A lower bound worked in full for H₃GePH₂ with Ge–H4 and Ge–H5 at 3.1 Å, (4e, 4o)

The model geometry is Cs, with these bond lengths in Å: Ge–P 2.33; P–H1, P–H2 1.42; Ge–H3 1.54; Ge–H4, Ge–H5 1.54. Angles: H3–Ge–P 113°, H4–Ge–P 108°, H1–P–Ge 94°. Dihedrals: H3–Ge–P–H1 47°, H4–Ge–P–H1 −75°, H5–Ge–P–H1 169°. From there Ge–H4 and Ge–H5 are set to 3.1 Å, the pieces moving rigidly. H is the Coulomb Hamiltonian of 4 electrons in the 4 natural orbitals of a ¹A′ CASSCF/cc-pVDZ solution, with 24 inner orbitals (18 a′, 6 a″) kept full.

Orbitals (Cs labels; main atomic weights):
1 (a′): σ(Ge–H4, Ge–H5); Ge 4p 39%, H4/H5 1s 34%
2 (a″): σ(Ge–H4, Ge–H5); H4/H5 1s 70%, Ge 4p 28%
3 (a′): σ*(Ge–H4, Ge–H5); H4/H5 1s 66%, Ge 4p 18%
4 (a″): σ*(Ge–H4, Ge–H5); Ge 4p 68%, H4/H5 1s 29%

With E_pq = Σ_σ a†_pσ a_qσ, and leaving out the constant energy of the nuclei and inner orbitals, H = Σ h_pq E_pq + ½ Σ (pq|rs)(E_pq E_rs − δ_qr E_ps). The integrals below, rounded to whole millihartrees (mEh), define this finite model, whose lower bounds say nothing about the continuum. Those not related to them by permutation symmetry are zero.
h₁₁ = −1045, h₂₂ = −991, h₃₃ = −954, h₄₄ = −895, h₁₃ = 22, h₂₄ = −3
(11|11) = 284, (22|22) = 284, (33|33) = 296, (44|44) = 292, (11|22) = 250, (11|33) = 267, (11|44) = 269, (22|33) = 283, (22|44) = 255, (33|44) = 260
(12|12) = 83, (13|13) = 86, (14|14) = 37, (23|23) = 118, (24|24) = 76, (34|34) = 79
(11|13) = −32, (11|24) = 14, (12|14) = −18, (12|23) = 85, (12|34) = −79, (13|22) = 42, (13|24) = −73, (13|33) = 28, (13|44) = −21, (14|23) = −51, (14|34) = 20, (22|24) = −41, (23|34) = −84, (24|33) = −40, (24|44) = 25

Enclose its lowest singlet energy E by a trial state and a certificate short enough to check.

Energy bounds are rounded outwards (lower ones down, upper ones up), and floors on eigenvalues and the certificate's constant are rounded down. Gaps come from the printed energies.

The determinant Φ with occupations |2200⟩ has E₀ = 2h₁₁ + 2h₂₂ + (11|11) + (22|22) + 4(11|22) − 2(12|12) = −2670. These orthogonal functions have its spin:
E₃₂²Φ/2, with coupling to Φ (23|23) = 118, lies −2h₂₂ + 2h₃₃ − (22|22) + (33|33) − 4(11|22) + 4(11|33) + 2(12|12) − 2(13|13) = 148 above it
E₃₁E₄₂Φ, with squared norm 4 and coupling to Φ 4(13|24) − 2(14|23) = −190
E₄₁²Φ/2, with coupling to Φ (14|14) = 37
E₃₁²E₄₂²Φ/4, with coupling to Φ 0
E₄₂Φ, with squared norm 2 and coupling to Φ 2h₂₄ + 4(11|24) − 2(12|14) + 2(22|24) = 4
On Φ and these, H − E₀ has the lower triangle [0; 118, 148; −190, 260, 1490; 37, 0, 260, 342; 0, 37, −190, 118, 442; 4, −168, −166, 36, 0, 454]. The coefficients 1, −0.71, 0.22, −0.23, 0.17, −0.11 give E ≤ −2670 − 242.2712/1.8037 ≤ −2804.31. Full CI, which is numerically exact, gives E ≤ −2835.220, so the correlation energy E₀ − E is 165.220 mEh.

On 4 electrons, H is a sum over pairs of K = (h + h′)/3 + v, where h and h′ act on the pair's two electrons and v is their repulsion. A singlet has on average 3 singlet and 3 triplet pairs. Each costs at least K's lowest eigenvalue for its spin (the D condition). The normalized pair 11 has 2×(−1045)/3 + 284 = −412.7, and 12 has (−1045 − 991)/3 + 250 ± 83. Here are K's blocks, as rounded lower triangles, each with a floor on its eigenvalues that was proved by exact elimination.
Singlet 11, 13, 22, 24, 33, 44: [−412.7; −34.9, −313.3; 83.0, 120.2, −376.7; −25.5, −130.0, −59.4, −297.7; 86.0, 50.0, 118.0, −118.8, −340.0; 37.0, 28.3, 76.0, 33.9, 79.0, −304.7] ≥ −544.3
Singlet 12, 14, 23, 34: [−345.7; −5.0, −340.7; 134.3, −152.0, −247.3; −124.0, 6.3, −125.0, −277.3] ≥ −501.3
Triplet 12, 14, 23, 34: [−511.7; 31.0, −414.7; 35.7, −6.0, −483.3; −22.0, −33.7, −43.0, −435.3] ≥ −544.4
Triplet 13, 24: [−485.3; −28.0, −449.7] ≥ −500.7
So E ≥ −3×544.3 − 3×544.4 = −3266.1, a gap of 261% of the correlation energy.

Holes give the Q condition. The full shell has the Fock elements F₁₁ = −1045 + 284 + 2×250 − 83 + 2×267 − 86 + 2×269 − 37 = 605, F₂₂ = −991 + 284 + 2×250 − 83 + 2×283 − 118 + 2×255 − 76 = 592, F₃₃ = −954 + 296 + 2×267 − 86 + 2×283 − 118 + 2×260 − 79 = 679, F₄₄ = −895 + 292 + 2×269 − 37 + 2×255 − 76 + 2×260 − 79 = 773, F₁₃ = −45 and F₂₄ = 31, and the energy tr(h + F) = −1236. Its 4 holes have −F for h and the same repulsion, and form 3 singlet and 3 triplet pairs.
Singlet 11, 13, 22, 24, 33, 44: [−119.3; −24.0, −75.0; 83.0, 120.2, −110.7; −25.5, −130.0, −72.6, −124.0; 86.0, 60.8, 118.0, −118.8, −156.7; 37.0, 28.3, 76.0, 20.7, 79.0, −223.3] ≥ −327.6
Singlet 12, 14, 23, 34: [−66.0; −14.3, −153.3; 142.0, −152.0, −22.7; −124.0, 14.0, −134.3, −145.0] ≥ −292.1
Triplet 12, 14, 23, 34: [−232.0; 21.7, −227.3; 28.0, −6.0, −258.7; −22.0, −26.0, −33.7, −303.0] ≥ −327.9
Triplet 13, 24: [−247.0; −28.0, −276.0] ≥ −293.1
So E ≥ −1236 − 3×327.6 − 3×327.9 = −3202.5, a gap of 222%.

Subtracting squares first does better. Let γ_pq = ⟨E_pq⟩ and Γ_pq,rs = Σ_στ ⟨a†_pσ a†_qτ a_sτ a_rσ⟩ = Γ_qp,sr = Γ_rs,pq in a real state, so that ⟨H⟩ = Σ h_pq γ_pq + ½ Σ (pr|qs) Γ_pq,rs. ‖B‖² is ⟨B†B⟩ summed over any spin components, and P†_pq = a†_p↑a†_q↓ + a†_q↑a†_p↓ (one term if p = q).
s₁ = ‖P†₂₃ + 0.76P†₁₂ − 0.48P†₃₄ − 0.36P†₁₄‖² = 3.8752 − 0.7072γ₁₁ − 1.5776γ₂₂ − 1.2304γ₃₃ − 0.36γ₄₄ − 1.8656γ₁₃ + 1.5072γ₂₄ + 0.5776Γ₁₂,₁₂ + 0.5776Γ₁₂,₂₁ + 0.1296Γ₁₄,₁₄ + 0.1296Γ₁₄,₄₁ + Γ₂₃,₂₃ + Γ₂₃,₃₂ + 0.2304Γ₃₄,₃₄ + 0.2304Γ₃₄,₄₃ − 0.5472Γ₁₂,₁₄ + 1.52Γ₁₂,₂₃ + 1.52Γ₁₂,₃₂ − 0.7296Γ₁₂,₃₄ − 0.5472Γ₁₂,₄₁ − 0.7296Γ₁₂,₄₃ − 0.72Γ₁₄,₂₃ − 0.72Γ₁₄,₃₂ + 0.3456Γ₁₄,₃₄ + 0.3456Γ₁₄,₄₃ − 0.96Γ₂₃,₃₄ − 0.96Γ₂₃,₄₃
s₂ = ‖E₃₄ − 0.99E₁₂ − 0.55E₂₁ + 0.48E₄₃‖² = 0.3025γ₁₁ + 0.9801γ₂₂ + 0.2304γ₃₃ + γ₄₄ + 1.2826Γ₁₂,₂₁ + 1.2304Γ₃₄,₄₃ + 1.089Γ₁₁,₂₂ − 2.0504Γ₁₃,₂₄ − 2.508Γ₁₄,₂₃ + 0.96Γ₃₃,₄₄
s₃ = ‖P†₁₁ + 0.73P†₂₂ + 0.5P†₃₃ + 0.28P†₄₄‖² = 1.8613 − γ₁₁ − 0.5329γ₂₂ − 0.25γ₃₃ − 0.0784γ₄₄ + 0.5Γ₁₁,₁₁ + 0.26645Γ₂₂,₂₂ + 0.125Γ₃₃,₃₃ + 0.0392Γ₄₄,₄₄ + 0.73Γ₁₁,₂₂ + 0.5Γ₁₁,₃₃ + 0.28Γ₁₁,₄₄ + 0.365Γ₂₂,₃₃ + 0.2044Γ₂₂,₄₄ + 0.14Γ₃₃,₄₄
s₄ = ‖E₁₃ − 0.71E₂₄ + 0.65E₃₁ − 0.49E₄₂‖² = 0.4225γ₁₁ + 0.2401γ₂₂ + γ₃₃ + 0.5041γ₄₄ + 1.4225Γ₁₃,₃₁ + 0.7442Γ₂₄,₄₂ + 1.3Γ₁₁,₃₃ − 1.903Γ₁₂,₃₄ − 2.057Γ₁₄,₃₂ + 0.6958Γ₂₂,₄₄
s₅ = ‖P†₂₂ + 0.71P†₁₃ − 0.52P†₂₄ + 0.37P†₃₃‖² = 2.6859 − 0.5041γ₁₁ − 1.2704γ₂₂ − 0.641γ₃₃ − 0.2704γ₄₄ − 0.5254γ₁₃ + 1.04γ₂₄ + 0.5041Γ₁₃,₁₃ + 0.5041Γ₁₃,₃₁ + 0.5Γ₂₂,₂₂ + 0.2704Γ₂₄,₂₄ + 0.2704Γ₂₄,₄₂ + 0.06845Γ₃₃,₃₃ + 1.42Γ₁₃,₂₂ − 0.7384Γ₁₃,₂₄ + 0.5254Γ₁₃,₃₃ − 0.7384Γ₁₃,₄₂ − 1.04Γ₂₂,₂₄ + 0.37Γ₂₂,₃₃ − 0.3848Γ₂₄,₃₃
s₆ = ‖E₁₄ + 0.68E₁₂ + 0.61E₂₃ − 0.36E₄₃‖² = 0.4624γ₂₂ + 0.5017γ₃₃ + γ₄₄ + 1.36γ₂₄ + 0.4624Γ₁₂,₂₁ + Γ₁₄,₄₁ + 0.3721Γ₂₃,₃₂ + 0.1296Γ₃₄,₄₃ + 1.36Γ₁₂,₄₁ + 0.8296Γ₁₃,₂₂ − 0.4896Γ₁₃,₂₄ + 1.22Γ₁₃,₄₂ − 0.72Γ₁₃,₄₄ − 0.4392Γ₂₃,₃₄
s₇ = ‖P†₁₃ − 0.8P†₁₁‖² = 2.64 − 1.64γ₁₁ − γ₃₃ + 1.6γ₁₃ + 0.32Γ₁₁,₁₁ + Γ₁₃,₁₃ + Γ₁₃,₃₁ − 1.6Γ₁₁,₁₃
s₈ = ‖E₃₄ − 0.85E₁₂ − 0.52E₃₂ − 0.43E₂₁‖² = 0.1849γ₁₁ + 0.9929γ₂₂ + γ₄₄ − 1.04γ₂₄ + 0.9074Γ₁₂,₂₁ + 0.2704Γ₂₃,₃₂ + Γ₃₄,₄₃ + 0.731Γ₁₁,₂₂ + 0.884Γ₁₂,₂₃ + 0.4472Γ₁₃,₂₂ − 0.86Γ₁₃,₂₄ − 1.7Γ₁₄,₂₃ − 1.04Γ₂₃,₃₄
s₉ = ‖P†₁₃ − 0.91P†₂₂ + 0.82P†₃₃ + 0.2P†₂₄‖² = 3.5805 − γ₁₁ − 0.8681γ₂₂ − 1.6724γ₃₃ − 0.04γ₄₄ − 1.64γ₁₃ + 0.364γ₂₄ + Γ₁₃,₁₃ + Γ₁₃,₃₁ + 0.41405Γ₂₂,₂₂ + 0.04Γ₂₄,₂₄ + 0.04Γ₂₄,₄₂ + 0.3362Γ₃₃,₃₃ − 1.82Γ₁₃,₂₂ + 0.4Γ₁₃,₂₄ + 1.64Γ₁₃,₃₃ + 0.4Γ₁₃,₄₂ − 0.364Γ₂₂,₂₄ − 0.7462Γ₂₂,₃₃ + 0.328Γ₂₄,₃₃

In ⟨H⟩ − 88.9s₁ − 19s₂ − 43s₃ − 22s₄ − 70.8s₅ − 6s₆ − 9.1s₇ − 7s₈ − s₉, these coefficients change:
constant: −3.8752×88.9 − 1.8613×43 − 2.6859×70.8 − 2.64×9.1 − 3.5805×1 ≥ −642.31
γ₁₁: −1045 + 0.7072×88.9 − 0.3025×19 + 43 − 0.4225×22 + 0.5041×70.8 + 1.64×9.1 − 0.1849×7 + 1 ≈ −903.85
γ₂₂: −991 + 1.5776×88.9 − 0.9801×19 + 0.5329×43 − 0.2401×22 + 1.2704×70.8 − 0.4624×6 − 0.9929×7 + 0.8681×1 ≈ −770.65
γ₃₃: −954 + 1.2304×88.9 − 0.2304×19 + 0.25×43 − 22 + 0.641×70.8 − 0.5017×6 + 9.1 + 1.6724×1 ≈ −807.1
γ₄₄: −895 + 0.36×88.9 − 19 + 0.0784×43 − 0.5041×22 + 0.2704×70.8 − 6 − 7 + 0.04×1 ≈ −883.53
γ₁₃: 44 + 1.8656×88.9 + 0.5254×70.8 − 1.6×9.1 + 1.64×1 ≈ 234.13
γ₂₄: −6 − 1.5072×88.9 − 1.04×70.8 − 1.36×6 + 1.04×7 − 0.364×1 ≈ −214.87
Γ₁₁,₁₁: 142 − 0.5×43 − 0.32×9.1 ≈ 117.59
Γ₁₂,₁₂: 250 − 0.5776×88.9 ≈ 198.65
Γ₁₂,₂₁: 83 − 0.5776×88.9 − 1.2826×19 − 0.4624×6 − 0.9074×7 ≈ −1.84
Γ₁₃,₁₃: 267 − 0.5041×70.8 − 9.1 − 1 ≈ 221.21
Γ₁₃,₃₁: 86 − 1.4225×22 − 0.5041×70.8 − 9.1 − 1 ≈ 8.91
Γ₁₄,₁₄: 269 − 0.1296×88.9 ≈ 257.48
Γ₁₄,₄₁: 37 − 0.1296×88.9 − 6 ≈ 19.48
Γ₂₂,₂₂: 142 − 0.26645×43 − 0.5×70.8 − 0.41405×1 ≈ 94.73
Γ₂₃,₂₃: 283 − 88.9 = 194.1
Γ₂₃,₃₂: 118 − 88.9 − 0.3721×6 − 0.2704×7 ≈ 24.97
Γ₂₄,₂₄: 255 − 0.2704×70.8 − 0.04×1 ≈ 235.82
Γ₂₄,₄₂: 76 − 0.7442×22 − 0.2704×70.8 − 0.04×1 ≈ 40.44
Γ₃₃,₃₃: 148 − 0.125×43 − 0.06845×70.8 − 0.3362×1 ≈ 137.44
Γ₃₄,₃₄: 260 − 0.2304×88.9 ≈ 239.52
Γ₃₄,₄₃: 79 − 0.2304×88.9 − 1.2304×19 − 0.1296×6 − 7 ≈ 27.36
Γ₄₄,₄₄: 146 − 0.0392×43 ≈ 144.31
Γ₁₁,₁₃: −64 + 1.6×9.1 = −49.44
Γ₁₁,₂₂: 83 − 1.089×19 − 0.73×43 − 0.731×7 ≈ 25.8
Γ₁₁,₃₃: 86 − 0.5×43 − 1.3×22 = 35.9
Γ₁₁,₄₄: 37 − 0.28×43 = 24.96
Γ₁₂,₁₄: 28 + 0.5472×88.9 ≈ 76.65
Γ₁₂,₂₃: 170 − 1.52×88.9 − 0.884×7 ≈ 28.68
Γ₁₂,₃₂: 84 − 1.52×88.9 ≈ −51.13
Γ₁₂,₃₄: −146 + 0.7296×88.9 + 1.903×22 ≈ −39.27
Γ₁₂,₄₁: −36 + 0.5472×88.9 − 1.36×6 ≈ 4.49
Γ₁₂,₄₃: −102 + 0.7296×88.9 ≈ −37.14
Γ₁₃,₂₂: 170 − 1.42×70.8 − 0.8296×6 − 0.4472×7 + 1.82×1 ≈ 63.18
Γ₁₃,₂₄: −158 + 2.0504×19 + 0.7384×70.8 + 0.4896×6 + 0.86×7 − 0.4×1 ≈ −58.21
Γ₁₃,₃₃: 56 − 0.5254×70.8 − 1.64×1 ≈ 17.16
Γ₁₃,₄₂: −102 + 0.7384×70.8 − 1.22×6 − 0.4×1 ≈ −57.44
Γ₁₃,₄₄: 40 + 0.72×6 = 44.32
Γ₁₄,₂₃: −158 + 0.72×88.9 + 2.508×19 + 1.7×7 = −34.44
Γ₁₄,₃₂: −146 + 0.72×88.9 + 2.057×22 ≈ −36.74
Γ₁₄,₃₄: −42 − 0.3456×88.9 ≈ −72.72
Γ₁₄,₄₃: 40 − 0.3456×88.9 ≈ 9.28
Γ₂₂,₂₄: −82 + 1.04×70.8 + 0.364×1 ≈ −8
Γ₂₂,₃₃: 118 − 0.365×43 − 0.37×70.8 + 0.7462×1 ≈ 76.86
Γ₂₂,₄₄: 76 − 0.2044×43 − 0.6958×22 ≈ 51.9
Γ₂₃,₃₄: −168 + 0.96×88.9 + 0.4392×6 + 1.04×7 ≈ −72.74
Γ₂₃,₄₃: −80 + 0.96×88.9 ≈ 5.34
Γ₂₄,₃₃: −168 + 0.3848×70.8 − 0.328×1 ≈ −141.08
Γ₃₃,₄₄: 79 − 0.96×19 − 0.14×43 = 54.74
Sharing each, unrounded, among its equal moments gives new integrals, and a new K.
Singlet 11, 13, 22, 24, 33, 44: [−367.39; 20.23, −340.19; 25.80, 44.67, −324.31; −25.46, −57.82, −56.30, −275.14; 35.90, 67.32, 76.86, −99.76, −263.18; 24.96, 31.34, 51.90, −15.29, 54.74, −300.39] ≥ −379.99
Singlet 12, 14, 23, 34: [−361.36; 4.76, −318.84; 27.80, −35.59, −306.84; −38.21, 7.30, −69.51, −296.66] ≥ −379.99
Triplet 12, 14, 23, 34: [−357.67; 0.27, −357.79; 0.88, 1.15, −356.79; −1.07, −1.98, −3.23, −351.39] ≥ −358.67
Triplet 13, 24: [−358.02; −0.38, −356.02] ≥ −358.10
So E ≥ −642.31 − 3×379.99 − 3×358.67 = −2858.29, a gap of 14%, and with the short trial state −2858.29 ≤ E ≤ −2804.31.

What each square buys, with the weights optimized afresh each time:
square | E ≥ with those up to it | E ≥ with all but it
s₁ | −3043 | −3032.8
s₂ | −2997.1 | −2910.8
s₃ | −2959.8 | −2894.9
s₄ | −2917.6 | −2935.4
s₅ | −2883.3 | −2907.9
s₆ | −2873.7 | −2868.1
s₇ | −2869.7 | −2870.1
s₈ | −2857.5 | −2867.7
s₉ | −2856.5 | −2857.5

A semidefinite program over all squares of aa, a†a† and a†a (DQG) certifies −2835.692 (a gap of 0.29%, in 0.02 s). Adding T1 and T2′, the sums of two squares of cubic operators whose three-electron terms cancel, gives −2835.221 (exact but for rounding).